The ground-state spin of Fe₁₇ as a ring of 17 with third-neighbour bonds

All 17 sites are Fe³⁺ (s = 5/2). H = Σ J Sᵢ·Sⱼ over 34 bonds (model values, cm⁻¹):
J = 30 on 1–4, 1–15, 2–5, 2–16, 3–6, 3–17, 4–7, 5–8, 6–9, 7–10, 8–11, 9–12, 10–13, 11–14, 12–15, 13–16, 14–17
J = 20 on the path 1–2–…–17, 1–17
Without diagonalizing, which total spin from 1/2 to 85/2 has the least energy E(S)? M is the total Sᶻ.

Bounds are rounded outwards (lower ones down, upper ones up). Differences and the percentage come from the printed bounds.

Lieb–Mattis fails on the loop 1–2–3–6–9–12–15–1, with its 7 antiferromagnetic bonds. A best collinear state turns 2, 4, 6, 8, 10, 12, 14, 16 down and frustrates 1–15, 1–17, 2–16, 3–17, for an energy −5312.5 + 2×687.5 = −3937.5 and |M| = 5/2.

S(A) sums the spins on the sites A, and a ⊗ b → c gives the sizes of two spins and of their sum. In a coupled state Sᵢ acts as gᵢS(A) (projection theorem), with g = 1 at first. Joining A to B adds the energy K times the product S(A)·S(B), where K = Σ J gᵢgⱼ over the bonds between them:
  Align S(1,3,5,16) to 10: g = 1/4.
  Align S(4,17) to 5: g = 1/2.
  Align S(6,8) to 5: g = 1/2.
  Align S(9,11,13,15) to 10: g = 1/4.
  Align S(10,12,14) to 15/2: g = 1/3.
  S(1,3,5,16) with S(4,17), 10 ⊗ 5 → 5: product (30 − 110 − 30)/2 = −55, K = 2×30×(1/4)×(1/2) + 4×20×(1/4)×(1/2) = 17.5, energy −962.5; g scales by (110 − 55)/30 = 11/6 and −5/6.
  S(1,3,4,5,16,17) with S₂, 5 ⊗ 5/2 → 5/2: product (8.75 − 30 − 8.75)/2 = −15, K = 2×20×(11/24) + 2×30×(11/24) = 275/6, energy −687.5; g scales by (30 − 15)/8.75 = 12/7 and −5/7.
  S(9,11,13,15) with S(10,12,14), 10 ⊗ 15/2 → 5/2: product (8.75 − 110 − 63.75)/2 = −82.5, K = 6×20×(1/4)×(1/3) + 4×30×(1/4)×(1/3) = 20, energy −1650; g scales by (110 − 82.5)/8.75 = 22/7 and −15/7.
  S(1…5,16,17) with S(9…15), 5/2 ⊗ 5/2 → 3: product (12 − 8.75 − 8.75)/2 = −2.75, K = 2×30×(11/14)×(11/14) + 20×(11/14)×(11/14) + 30×(−5/7)×(−5/7) = 3170/49, energy −17435/98; g scales by 1/2 and 1/2.
  S(1…5,9…17) with S₇, 3 ⊗ 5/2 → 11/2: product (35.75 − 12 − 8.75)/2 = 7.5, K = 2×30×(−5/14) = −150/7, energy −1125/7; g scales by (12 + 7.5)/35.75 = 6/11 and 5/11.
  S(1…5,7,9…17) with S(6,8), 11/2 ⊗ 5 → 1/2: product (0.75 − 35.75 − 30)/2 = −32.5, K = 4×30×(3/14)×(1/2) + 2×20×(3/14)×(1/2) + 2×20×(5/11)×(1/2) = 2020/77, energy −65650/77.
So min E ≤ −962.5 − 687.5 − 1650 − 17435/98 − 1125/7 − 65650/77 < −4491.2, with S = 1/2. A matrix-product state certifies E(1/2) ≤ −5244.5. Any sector with a lower bound above that is out.

Split H − 200M into solvable pieces and their symmetry images, whose minima add up to a lower bound. M′ is a piece's own M:
  10 S₁·S₄ − 20M′ is least at 5/2 ⊗ 5/2 → 1: 10×(−7.75) − 20×1 = −97.5 [17 images]
  10 S(1,3)·S(4,17) − 40M′ is least at 5 ⊗ 5 → 3: 10×(−24) − 40×3 = −360 [17 images]
Bonds in several pieces get their full J: 2×10 = 20 on 1–2; 3×10 = 30 on 1–4 (and bonds equivalent by symmetry). The pieces' fields total 4×40 + 2×20 = 200 on every site. The sum is −17×97.5 − 17×360 = −7777.5, so at M = S, E(S) ≥ −7777.5 + 200S. That reaches −5244.5 at S ≈ 12.67, and excludes S ≥ 27/2.

A moment bound minimizes ⟨H⟩ requiring only ⟨O†O⟩ ≥ 0 for spin polynomials O of a given degree (at degree 3, scalars and vectors on connected sites), and that S² acts as S(S+1) in the moments used. Optimality adds two facts about a sector's lowest state: ⟨[H, Sᵢ·Sⱼ×Sₖ]⟩ = 0, and ⟨[O, [H, O]]⟩ ≥ 0 for O = Σ c Sᵢ·Sⱼ. Certified bounds on E(S) (costs are for S = 1/2), with a dash where one wasn't run:
S | multiplets | degree 1 (8 moments, <0.1 s) ≥ | degree 2 (332, 0.4 s) ≥ | + optimality (332, 0.7 s) ≥ | + degree 3 (2379, 21 s) ≥ | trial ≤
1/2 | 1.8×10¹⁰ | −6714.3 | −5297.9 | −5283.8 | −5254.1 | −5244.5
3/2 | 3.5×10¹⁰ | −6697.5 | −5281.6 | −5267.4 | −5238.9 | −5215.0
5/2 | 5.1×10¹⁰ | −6669.5 | −5254.1 | −5239.5 | – | –
7/2 | 6.3×10¹⁰ | −6630.3 | −5215.1 | – | – | –
9/2 | 7.3×10¹⁰ | −6579.9 | −5164.7 | – | – | –
11/2 | 7.8×10¹⁰ | −6518.4 | −5102.8 | – | – | –
13/2 | 8.1×10¹⁰ | −6445.6 | −5029.3 | – | – | –
15/2 | 8.0×10¹⁰ | −6361.6 | −4944.1 | – | – | –
17/2 | 7.6×10¹⁰ | −6266.5 | −4847.3 | – | – | –
19/2 | 7.1×10¹⁰ | −6160.1 | −4738.9 | – | – | –
21/2 | 6.3×10¹⁰ | −6042.5 | −4618.8 | – | – | –
23/2 | 5.5×10¹⁰ | −5913.8 | −4487.0 | – | – | –
25/2 | 4.7×10¹⁰ | −5773.8 | −4343.5 | – | – | –
The spins not listed are already excluded.

Degree 1 removes none; degree 2 removes S = 7/2 to 25/2; optimality removes S = 5/2; degree 3 removes S = 3/2. E(1/2) is enclosed to 9.6 cm⁻¹ (0.18% of 5244.5). So the ground state has S = 1/2, and not the collinear 5/2. The lowest level of another spin lies between −5239.5 + 5244.5 = 5 and −5215 + 5254.1 = 39.1 cm⁻¹ higher.

Uncertified, symmetrized ⟨Sᵢ·Sⱼ⟩ at S = 1/2 in the last relaxation (trial state in brackets), for one bond of each symmetry class: −6.56 (−6.58) on 1–2, −5.93 (−5.90) on 1–4.